Five neutrons in the 0g9/2 shell with pairing and a quadrupole force: bounds on the ground state

Five neutrons occupy one j = 9/2 orbit, a finite basis of 10 states, as in the simplest model of ⁷³Ni on a ⁶⁸Ni core. In MeV,
H = −1.5 n₀ − 0.65 n₂ − 0.02 n₄ + 0.48 n₆ + 0.18 n₈,
where n_J counts the pairs of angular momentum J = 0, 2, …, 8. The pair energies are those of a quadrupole–quadrupole attraction, rounded, with a further 0.5 MeV of attraction for J = 0. Bound E, the lowest of the 20 levels with any total spin I.

Bounds are rounded outwards (lower ones down, upper ones up), and the certificate's collected terms down. Gaps and percentages come from the printed numbers.

⟨H⟩ depends only on the mean n_J ≥ 0, so minimizing it under any conditions that every state obeys bounds E from below. There are 5·4/2 = 10 pairs, so E ≥ 10·(−1.5) = −15. That minimum has n₀ = 10.

The square of the rank-k multipole operator (k = 1, …, 9) can't be negative. Recoupled into pairs, it is G_k = 5 + 2 Σ R_k(J) n_J ≥ 0, with R_k(J) = −10{9/2 9/2 J; 9/2 9/2 k} (a 6j symbol). With v particles unpaired (the seniority), the quasi-spin Casimir gives n₀ = (5 − v)(7 − v)/20. The levels divide into 1 with v = 1, 9 with v = 3 and 10 with v = 5, so n₀ ≤ 6/5.

Of these 10 inequalities the minimum violates six. Each step imposes the violated one that raises the bound most. Only the closest runners-up are named, and bounds come from the unrounded minima.
1. G₉ = 5 − (4862 n₀ + 2652 n₂ + 612 n₄ + 51 n₆ + n₈)/2431 is −15 there. Imposing G₉ ≥ 0 gives E ≥ −2.40, at n₀ ≈ 2.498 and n₈ ≈ 7.502. In its place, G₁ (which was −15) would give −6.34, G₃ (which was −15) would give −7.10 and n₀ ≤ 6/5 would give −7.52.
2. Imposing n₀ ≤ 6/5 gives E ≥ −2.27, at n₀ = 6/5, n₂ = 11/24 and n₄ ≈ 8.34. In its place, G₅ (which was −3.6) would give −2.35, G₃ (which was −7.3) would give −2.36 and G₇ (which was −0.31) would give −2.39.
3. G₁ = 5 − (198 n₀ + 174 n₂ + 118 n₄ + 30 n₆ − 90 n₈)/99 is −8.15 there. Imposing G₁ ≥ 0 gives E ≥ −2.22, at n₀ = 6/5, n₂ ≈ 1.72, n₄ ≈ 2.86 and n₈ ≈ 4.22. In its place, G₇ (which was −1.3) would give −2.25.
4. G₃ = 5 − (858 n₀ + 299 n₂ − 347 n₄ − 160 n₆ + 420 n₈)/429 is −0.417 there. Imposing G₃ ≥ 0 gives E ≥ −2.10, at n₀ = 6/5, n₂ ≈ 1.512, n₄ ≈ 3.126 and n₈ ≈ 4.162.
Now all 10 hold, and G₉ is no longer tight. For a certificate, subtract the conditions with rounded multipliers, collect terms, and give all 10 pairs the lowest coefficient:
H ≥ H − 0.389 (6/5 − n₀) − 0.342 G₁ − 0.29 G₃
≥ −3.6268 + 0.1530 n₀ + 0.1532 n₂ + 0.1530 n₄ + 0.4754 n₆ + 0.1530 n₈
≥ −3.6268 + 10·0.1530 ≥ −2.10.
Leaving out one group at a time, the linear program falls to −7.11 without the odd-rank G_k and to −2.32 without seniority, and can spare the even-rank G_k.

Trial states in this sector bound E from above. The one of seniority 1, with n_J ≈ 1.20, 1.00, 1.80, 2.60, 3.40, gives E ≤ −0.62. The best vector in 20 determinants (7 ms), with n_J ≈ 1.15, 0.89, 2.36, 2.01, 3.60, gives E ≤ −0.73. The best vector's excess of 1.37 MeV over −2.10 comes from the certificate's terms (multiplier times value in the unrounded state), led by 0.3224·2.01 for n₆ (47%), 0.29·1.22 for G₃ (26%) and 0.342·1.00 for G₁ (25%).

For O of the form a†a†a† (T1) or a†a†a (T2), the three-body terms of O†O + OO† ≥ 0 cancel, which leaves 22 matrix conditions on the n_J, of size ≤ 5. Step 4 violates 13, above all T2 at rank 3/2. That one implies 22 n₀ + 8 n₂ + 45 n₄ + 222 n₆ − 122 n₈ ≥ 0, where step 4 has −329, and this cut alone gives −1.65. With all 22, a minimum (uncertified) has n_J ≈ 1.20, 1.50, 2.04, 1.84, 3.42.
conditions | E ≥ | gap | time
sum rules | −15.00 | 839% | <1 ms
linear program | −2.10 | 81% | <1 ms
+ T1 | −1.46 | 43% | 20 ms
+ T2 | −1.32 | 35% | 40 ms
Gaps to the upper bound are shares of the 1.70 MeV of binding below 0.97, the mean energy of all states. So −1.32 ≤ E ≤ −0.73 MeV, with the lower bound from the T2 row, whose own certificate isn't printed.

Adding ⟨H⟩ ≤ −0.73 and extremizing each n_J encloses its mean in the true lowest state.
J | linear program | + T1, T2
0 | 0.00 to 1.20 | 0.39 to 1.20
2 | 0.00 to 3.88 | 0.56 to 2.54
4 | 0.00 to 5.15 | 1.20 to 3.70
6 | 0.00 to 4.12 | 1.38 to 3.31
8 | 2.58 to 5.49 | 2.76 to 3.98
An average state has n₀ = 2/9, so the lowest one has at least 1.7 times as many J = 0 pairs.